Two-sided bounds on the three lowest D levels of charges −2/3, −1/3, +1 with masses 1, 2, ∞

Particles 1, 2 and 3 have charges −2/3, −1/3, +1 and masses 1, 2, ∞, and move in continuous space. With ħ = 1,
H = p₁²/2 + p₂²/4 − 2/(3r₁) − 1/(3r₂) + 2/(9r₁₂),
where r₁ and r₂ are measured from particle 3.
The D sector has L = 2 and even parity. Its continuum starts at E∞ = −2/9, the 1s energy of the pair (1, 3). Enclose its lowest levels E₁ ≤ E₂ ≤ E₃, relative to the binding energies Bₖ = E∞ − Eₖ.

Bounds and the final ranges are rounded outwards (lower ends down, upper ends up). Gaps, shortfalls and percentages come from the printed numbers, unless stated otherwise.

Dropping the repulsion. Removing the positive term 2/(9r₁₂) lowers every level and leaves the hydrogenic energies −2/(9n₁²) − 1/(9n₂²), of which those with both particles above 1s lie in the continuum. So E₁ ≥ −0.234567902 (1s3d), E₂ ≥ −0.229166667 (1s4d), E₃ ≥ −0.226666667 (1s5d) and E₄ ≥ −0.225308642 (1s6d). Particle 1's orbital is named first. The radial functions begin 1s ∝ exp(−(2/3)r₁), 3d ∝ r₂² exp(−(2/9)r₂), 4d ∝ r₂²(1 − (1/18)r₂) exp(−(1/6)r₂), 5d ∝ r₂²(1 − (4/45)r₂ + 0.00169r₂²) exp(−(2/15)r₂) and 6d ∝ r₂²(1 − (1/9)r₂ + 0.00353r₂² − 3.27e-5r₂³) exp(−(1/9)r₂).

Bazley's projection. Part of the repulsion can be put back: summed over the lowest j of these states, Cauchy–Schwarz gives 1/r₁₂ ≥ Σ |m⟩(D⁻¹)ₘₙ⟨n| with Dₘₙ = ⟨m|r₁₂|n⟩. For 1s3d, 1s4d, 1s5d and 1s6d,
D ≈ [15.9, −5.03, −1.97, −1.15; −5.03, 31.6, −9.23, −3.63; −1.97, −9.23, 51.8, −14.2; −1.15, −3.63, −14.2, 76.5],
(2/9)D⁻¹ ≈ [0.0151, 0.00283, 0.00124, 5.91e-4; 0.00283, 0.00808, 0.00175, 7.51e-4; 0.00124, 0.00175, 0.00493, 0.00102; 5.91e-4, 7.51e-4, 0.00102, 0.00314],
whose diagonal keeps 92%, 87%, 83% and 76% of their mean repulsions 0.0164, 0.00925, 0.00592 and 0.00411. Adding such a matrix, unrounded, to the j energies and diagonalizing gives the bounds below, for some of the j tried. States left out keep their energies, and are named in brackets where they set a bound.
j | up to | E₁ ≥ | E₂ ≥ | E₃ ≥ | E₄ ≥
1 | 1s3d | −0.229166667 (1s4d) | −0.226666667 (1s5d) | −0.225308642 (1s6d) | −0.224489796 (1s7d)
2 | 1s4d | −0.226666667 (1s5d) | −0.225308642 (1s6d) | −0.224489796 (1s7d) | −0.223958334 (1s8d)
3 | 1s5d | −0.225308642 (1s6d) | −0.224489796 (1s7d) | −0.223958334 (1s8d) | −0.223596143
4 | 1s6d | −0.224489796 (1s7d) | −0.223958334 (1s8d) | −0.223607877 | −0.223593965 (1s9d)
5 | 1s7d | −0.223958334 (1s8d) | −0.223607934 | −0.223593965 (1s9d) | −0.223333334 (1s10d)
6 | 1s8d | −0.223607934 | −0.223593965 (1s9d) | −0.223333334 (1s10d) | −0.223140496 (1s11d)
11 | 1s13d | −0.223607934 | −0.222999729 | −0.222789116 (1s14d) | −0.222719073
12 | 1s14d | −0.223607934 | −0.222999729 | −0.222719073 | −0.222716050 (1s15d)
13 | 1s15d | −0.223607934 | −0.222999729 | −0.222719073 | −0.222656250 (1s16d)
14 | 1s16d | −0.223607934 | −0.222999729 | −0.222719073 | −0.222606690 (1s17d)
15 | 1s17d | −0.223607934 | −0.222999729 | −0.222719073 | −0.222566908

Temple and Lehmann. Take the bound on E₄, rounded down, as ρ = −0.222567. No level lies between E₃ and ρ, so (H − E₃)(H + 0.222567) ≥ 0. Any ψ with ⟨H⟩ < −0.222567 and variance σ² then gives E₃ ≥ ⟨H⟩ − σ²/(−0.222567 − ⟨H⟩). Temple's bound uses the third Rayleigh–Ritz function, and Lehmann's the function that maximizes the right-hand side, among
ψ = [w₂²P(Ω) + w₁w₂P(Ω − 2) + w₁²P(Ω − 4)] exp(−0.667r₁ − 0.034r₂) + [w₂²P(Ω − 1) + w₁w₂P(Ω − 2)] exp(−0.51r₁ − 0.51r₂),
where wⱼ = xⱼ + iyⱼ, and each P(n) is any polynomial of degree n in r₁, r₂, r₁₂ (absent for n < 0). For φ = w₂² exp(−0.667r₁ − 0.034r₂), with θᵢ the angle at particle i,
Hφ/φ ≈ −0.22273 + 3.33e-4/r₁ − 0.282/r₂ + 2/(9r₁₂),
[H, r₁₂]φ/φ ≈ −2.5/r₁₂ + 0.667 cos θ₁ + 0.017 cos θ₂ + w₁/(w₂r₁₂),
so a factor 1 + (4/27)r₁₂ cancels φ's pole at r₁₂ = 0. The table gives the Ritz upper bound, that function's variance, the two lower bounds, and the gap from Lehmann to Ritz.
Ω | terms | Ritz | σ² | Temple | Lehmann | gap/B₃ | seconds
1 | 5 | −0.16527 | 0.00874 | – | – | – | 0.01
2 | 16 | −0.2226677 | 4.84e-8 | −0.22315 | −0.22286 | 0.39 | 0.04
3 | 38 | −0.2227027 | 4.44e-8 | −0.22303 | −0.222734 | 0.063 | 0.1
4 | 76 | −0.2227139 | 2.72e-8 | −0.22290 | −0.2227214 | 0.015 | 0.3
5 | 135 | −0.2227160 | 8.16e-9 | −0.222771 | −0.2227199 | 0.0079 | 0.9
6 | 220 | −0.2227162 | 1.83e-9 | −0.222729 | −0.2227185 | 0.0047 | 3
Up to Ω = 1 the Ritz value exceeds −0.222567, so no lower bound is given. Interval arithmetic certifies −0.2227185 ≤ E₃ ≤ −0.2227162, and the upper bound gives the scale B₃ ≈ 0.0004940.

A certificate of 10 terms:
ψ = (1 − 0.0256r₂ + 0.000484r₁ + 0.000111r₂² − 0.000013r₁r₂ − 0.0000000732r₂r₁₂ + 0.000000288r₂³ + 0.0000000747r₁r₂r₁₂) w₂² exp(−0.667r₁ − 0.034r₂) + (−0.0518r₂² + 0.0484r₂r₁₂) w₂² exp(−0.51r₁ − 0.51r₂)
has ⟨H⟩ ≈ −0.2226675 and σ² ≈ 7.05e-9. Subtracting 7.05e-9/0.0001005 gives E₃ ≥ −0.222738, which is 0.044 B₃ short of the upper bound. Refitting without each term in turn, with unrounded coefficients, multiplies the shortfall by 2.4, 1.9, 2.4, 1.2, 3.6, 1.0, 1.1, 5.6, 1.2, 1.2. With so few terms the bound is still weaker than Bazley's −0.222719073.

Uncertified moments of three trial functions for E₃, where a cusp is the mean logarithmic slope of ψ at contact:
function | Ritz, Ω = 2 | Lehmann, Ω = 2 | Ritz, Ω = 6
⟨r₁⟩ | 2.249 | 2.250 | 2.250
⟨r₂⟩ | 212.1 | 199.0 | 155.2
⟨r₁₂⟩ | 212.1 | 199.0 | 155.2
⟨1/r₁₂⟩ | 0.005573 | 0.005337 | 0.008889
cusp in r₁ (Kato's value: −2/3) | −0.6669 | −0.6667 | −0.6667

Level 2. The lower bound on E₃, rounded down, now serves as ρ = −0.222719, with
ψ = [w₂²P(Ω) + w₁w₂P(Ω − 2) + w₁²P(Ω − 4)] exp(−0.667r₁ − 0.043r₂) + [w₂²P(Ω − 1) + w₁w₂P(Ω − 2)] exp(−0.51r₁ − 0.51r₂). Its first term has Hφ/φ ≈ −0.22291 + 3.33e-4/r₁ − 0.269/r₂ + 2/(9r₁₂).
Ω | terms | Ritz | σ² | Temple | Lehmann | gap/B₂ | seconds
1 | 5 | −0.22293 | 7.49e-8 | −0.22329 | −0.22318 | 0.32 | 0.01
2 | 16 | −0.222982 | 5.64e-8 | −0.22320 | −0.223029 | 0.061 | 0.04
3 | 38 | −0.2229928 | 3.37e-8 | −0.22312 | −0.2230023 | 0.012 | 0.1
4 | 76 | −0.2229940 | 1.16e-8 | −0.223037 | −0.2229989 | 0.0063 | 0.3
5 | 135 | −0.2229941 | 3.37e-9 | −0.223007 | −0.2229974 | 0.0043 | 0.8
6 | 220 | −0.22299418 | 8.39e-10 | −0.2229973 | −0.2229958 | 0.0021 | 3
So −0.2229958 ≤ E₂ ≤ −0.22299418, and the upper bound gives the scale B₂ ≈ 0.0007720.

A certificate of 9 terms:
ψ = (r₂ − 0.013r₁ + 0.023r₁₂ − 0.011r₂² + 0.00082r₁r₁₂ − 0.00021r₁₂² − 0.000049r₂³ − 0.0000089r₁r₂r₁₂ + 0.00000048r₁₂³) w₂² exp(−0.667r₁ − 0.043r₂)
has ⟨H⟩ ≈ −0.22283309 and σ² ≈ 1.949e-8. Subtracting 1.949e-8/0.00011409 gives E₂ ≥ −0.2230040, which is 0.013 B₂ short of the upper bound. Refitted without each term in turn, the shortfall grows by factors of 4.2, 1.1, 1.2, 1.7, 1.9, 1.2, 1.4, 4.3, 1.1. With so few terms the bound is still weaker than Bazley's −0.222999729.

What mattered for E₂. With the space at Ω = 4 restricted in one way at a time, the unrounded bounds lie this far from the unrounded Ritz value at Ω = 6, in units of B₂:
restriction | terms | Ritz above | Lehmann below
full space | 76 | 1.4e-4 | 0.0060
without exp(−0.51r₁ − 0.51r₂) | 46 | 3.6e-4 | 0.0067
no r₁₂ in P | 38 | 3.8e-4 | 0.011
even powers of r₁₂ in P | 50 | 2.1e-4 | 0.0076
P linear in r₁₂ | 60 | 1.4e-4 | 0.0061
P quadratic in r₁₂ | 71 | 1.4e-4 | 0.0060
only the factor w₂² | 55 | 1.5e-4 | 0.0061
exact cusps for each factor and exponential | 51 | 0.12 | 0.029

Level 1. The lower bound on E₂, rounded down, now serves as ρ = −0.222996, with
ψ = [w₂²P(Ω) + w₁w₂P(Ω − 2) + w₁²P(Ω − 4)] exp(−0.667r₁ − 0.13r₂) + [w₂²P(Ω − 1) + w₁w₂P(Ω − 2)] exp(−0.51r₁ − 0.51r₂). Its first term has Hφ/φ ≈ −0.22667 + 3.33e-4/r₁ − 0.138/r₂ + 2/(9r₁₂).
Ω | terms | Ritz | σ² | Temple | Lehmann | gap/B₁ | seconds
0 | 1 | −0.2228 | 4.31e-6 | – | – | – | 0.01
1 | 5 | −0.22344 | 1.82e-6 | −0.2276 | −0.2246 | 0.85 | 0.01
2 | 16 | −0.223563 | 1.04e-6 | −0.2254 | −0.223662 | 0.072 | 0.05
3 | 38 | −0.223589 | 3.13e-7 | −0.22412 | −0.223602 | 0.0095 | 0.1
4 | 76 | −0.2235939 | 6.35e-8 | −0.22371 | −0.2235954 | 0.0011 | 0.3
5 | 135 | −0.22359463 | 9.40e-9 | −0.223611 | −0.22359481 | 1.3e-4 | 0.9
6 | 220 | −0.223594711 | 1.11e-9 | −0.2235966 | −0.223594732 | 1.5e-5 | 3
Up to Ω = 0 the Ritz value exceeds −0.222996, so no lower bound is given. At Ω = 2, by the unrounded values, Lehmann gives up about 2.5e-5 in ⟨H⟩ to cut σ² from 1.04e-6 to 6.68e-8. So −0.223594732 ≤ E₁ ≤ −0.223594711, and the upper bound gives the scale B₁ ≈ 0.001372.

A certificate of 8 terms:
ψ = (1 + 0.0736r₂ + 0.0033r₁₂ − 0.00108r₁r₂ + 0.00115r₁r₁₂ + 0.0000826r₂³) w₂² exp(−0.667r₁ − 0.13r₂) + (−0.0338r₂² + 0.0295r₂r₁₂) w₂² exp(−0.51r₁ − 0.51r₂)
has ⟨H⟩ ≈ −0.2235746 and σ² ≈ 3.02e-8. Subtracting 3.02e-8/0.0005786 gives E₁ ≥ −0.223627, which is 0.024 B₁ short of the upper bound. Refitted without each term in turn, the shortfall grows by factors of 5.2, 4.4, 2.4, 2.4, 2.6, 19, 2.4, 2.4. With so few terms the bound is still weaker than Bazley's −0.223607934.

Lehmann's bound on E₁ at Ω = 4, with other proved values of ρ, each rounded down, and its shortfall from the upper bound −0.223594711:
level that ρ bounds, and how | ρ | E₁ ≥ | shortfall/B₁
E₂, Bazley, j = 6 | −0.223593965 | −1.8 | 1100
E₂, Bazley, j = 15 | −0.223 | −0.2235954 | 5.0e-4
E₂, as above | −0.222996 | −0.2235954 | 5.0e-4
Taking E∞ for ρ, as if no level lay between, would return −0.22299, which exceeds the upper bound and is false.

Bazley's slack. At j = 15, with an eigenvector of about 0.748 1s4d − 0.527 1s5d − 0.377 1s3d + 0.14 1s6d + …, the bound E₁ ≥ −0.223607934 falls short of the best upper bound by 0.0096 B₁. By the unrounded bounds, adding the single state 2p2p recovers 3.5% of the shortfall, 2s3d 0.52%, 2p3p 14%, 3p2p 0.34%, 3d2s 0.0019% and 3s3d 0.052%. These gains needn't add, and these states together recover 17%.

What follows. Far out, particle 2 feels −1/(9r) and has reduced mass 2, so B = 0.0123456790…/ν² defines an effective quantum number ν. The last 3 columns show how far each lower bound falls short of the best upper one, divided by that level's scale.
k | Bₖ | ν | no repulsion | Bazley | Lehmann
1 | 0.001372488 to 0.001372510 | 2.99916 to 2.99919 | 8.0 | 0.0096 | 1.5e-5
2 | 0.00077195 to 0.00077358 | 3.994 to 4.000 | 8.0 | 0.0072 | 0.0021
3 | 0.0004939 to 0.0004963 | 4.98 to 5.00 | 8.0 | 0.0058 | 0.0047